Necessary and sufficient conditions for the well 1/(1 + r²)^(3/2) to bind

In the continuum in three dimensions, H = −∇² − g v(r) (ħ = 1, mass ½), with v(r) = 1/(1 + r²)^(3/2). For angular momenta ℓ = 0, 1, 2, 5, 6, 7 and 15, bound the coupling at which the first bound state appears.

Bounds and their coefficients are rounded outwards (lower bounds down, sufficient couplings up). The table of lower bounds and the errors come from the printed numbers.

With t = ln r and λ = ℓ + ½, a sector binds exactly when some w(t), which stands for √r times the radial function, has ∫(w′² + λ²w²) dt < g∫q w² dt, where q = r²v. Hölder's inequality and the sharp Sobolev inequality on the line then require g^p I(p) ≥ C(2λ)^(2p−1), with I(p) = ∫q^p dt and C = p^p Γ(p)²/((p − 1)^(p−1) Γ(2p)) (Glaser–Martin–Grosse–Thirring). p = 1 is Bargmann's condition.

I(1) = ∫ r/(1 + r²)^(3/2) dr = 1, so g ≥ 2λ
I(5/4) = ∫ r^(3/2)/(1 + r²)^(15/8) dr ≈ 0.681870, so g ≥ 3.5026λ^(6/5)
I(3/2) = ∫ r²/(1 + r²)^(9/4) dr ≈ 0.479256, so g ≥ 4.1700λ^(4/3)
I(2) = ∫ r³/(1 + r²)³ dr = 1/4 = 0.25, so g ≥ 4.6188λ^(3/2)
I(3) = ∫ r⁵/(1 + r²)^(9/2) dr = 8/105 ≈ 0.0761905, so g ≥ 4.5548λ^(5/3)
I(4) = ∫ r⁷/(1 + r²)⁶ dr = 1/40 = 0.025, so g ≥ 4.3152λ^(7/4)
I(6) = ∫ r¹¹/(1 + r²)⁹ dr = 1/336 ≈ 0.00297619, so g ≥ 3.9338λ^(11/6)
p → ∞ is Hardy's bound. q peaks at r ≈ 1.41, where dq/dr = −r(r² − 2)/(1 + r²)^(5/2) vanishes, and q ≤ 0.38491 gives g ≥ 2.5980λ².

The resulting lower bounds on g are:
ℓ | p = 1 | 5/4 | 3/2 | 2 | 3 | 4 | 6 | ∞
0 | 1.00 | 1.52 | 1.654 | 1.632 | 1.43 | 1.28 | 1.10 | 0.649
1 | 3.00 | 5.69 | 7.16 | 8.48 | 8.952 | 8.77 | 8.27 | 5.84
2 | 5.00 | 10.5 | 14.1 | 18.2 | 20.97 | 21.448 | 21.10 | 16.2
5 | 11.0 | 27.0 | 40.4 | 59.5 | 78.0 | 85.2 | 89.56 | 78.5
6 | 13.0 | 33.1 | 50.5 | 76.5 | 103 | 114.1 | 121.6 | 109
7 | 15.0 | 39.3 | 61.2 | 94.8 | 130 | 146 | 158.1 | 146
15 | 31.0 | 93.9 | 161 | 281 | 438 | 522 | 598 | 624

As v never rises, the s wave also needs √g ∫√v dr ≥ π/2 (Calogero–Cohn), and ∫√v dr ≈ 2.62206 gives g ≥ 0.35.

Any trial w gives a sufficient coupling, the left side's integral over the right's. Calogero's has a kink at r = R, and the Sobolev optimizers are smooth.
ℓ = 0: √min(r/R, R/r) with R = 1.6 gives 1/0.49382, or 2.03. √sech(ln(r/1.6)) gives (3π/8)/0.699882, or 1.6833.
ℓ = 1: min(r/R, R/r)^(3/2) with R = 1.5 gives 3/0.23056, or 13.02. sech²(3 ln(r/1.5)/4) gives (24/5)/0.534640, or 8.9781.
ℓ = 2: min(r/R, R/r)^(5/2) with R = 1.5 gives 5/0.14693, or 34.1. sech³(5 ln(r/1.5)/6) gives (64/7)/0.425585, or 21.4831.
ℓ = 5: min(r/R, R/r)^(11/2) with R = 1.4 gives 11/0.069233, or 158.9. sech⁸(11 ln(r/1.5)/16) gives (32768/1105)/0.328293, or 90.33.
ℓ = 6: min(r/R, R/r)^(13/2) with R = 1.4 gives 13/0.058755, or 222. sech⁸(13 ln(r/1.5)/16) gives (32768/935)/0.283646, or 123.556.
ℓ = 7: min(r/R, R/r)^(15/2) with R = 1.3 gives 15/0.050767, or 296. sech⁸(15 ln(r/1.4)/16) gives (98304/2431)/0.249283, or 162.22.
ℓ = 15: min(r/R, R/r)^(31/2) with R = 1.3 gives 31/0.024678, or 1257. sech⁸(31 ln(r/1.4)/16) gives (1015808/12155)/0.124973, or 669.

A validated node count gives the true thresholds, and relative errors are measured from the middle of its interval. The table has them for the better upper bound and for the best finite p above. Its last columns share out the latter's loss, unless that is negligible, between the two inequalities, in the true state (uncertified).
ℓ | between | upper bound's error | p | its error | Hölder's share | Sobolev's
0 | 1.67465 and 1.67466 | 0.52% | 3/2 | 1.2% | 71% | 29%
1 | 8.96890 and 8.96891 | 0.10% | 3 | 0.19% | 74% | 26%
2 | 21.47356 and 21.47357 | 0.044% | 4 | 0.12% | 73% | 27%
5 | 90.181 and 90.182 | 0.16% | 6 | 0.69% | 56% | 44%
6 | 123.4783 and 123.4784 | 0.063% | 6 | 1.5% | 55% | 45%
7 | 161.971 and 161.972 | 0.15% | 6 | 2.4% | 54% | 46%
15 | 656.9 and 657.0 | 1.8% | 6 | 9.0% | 54% | 46%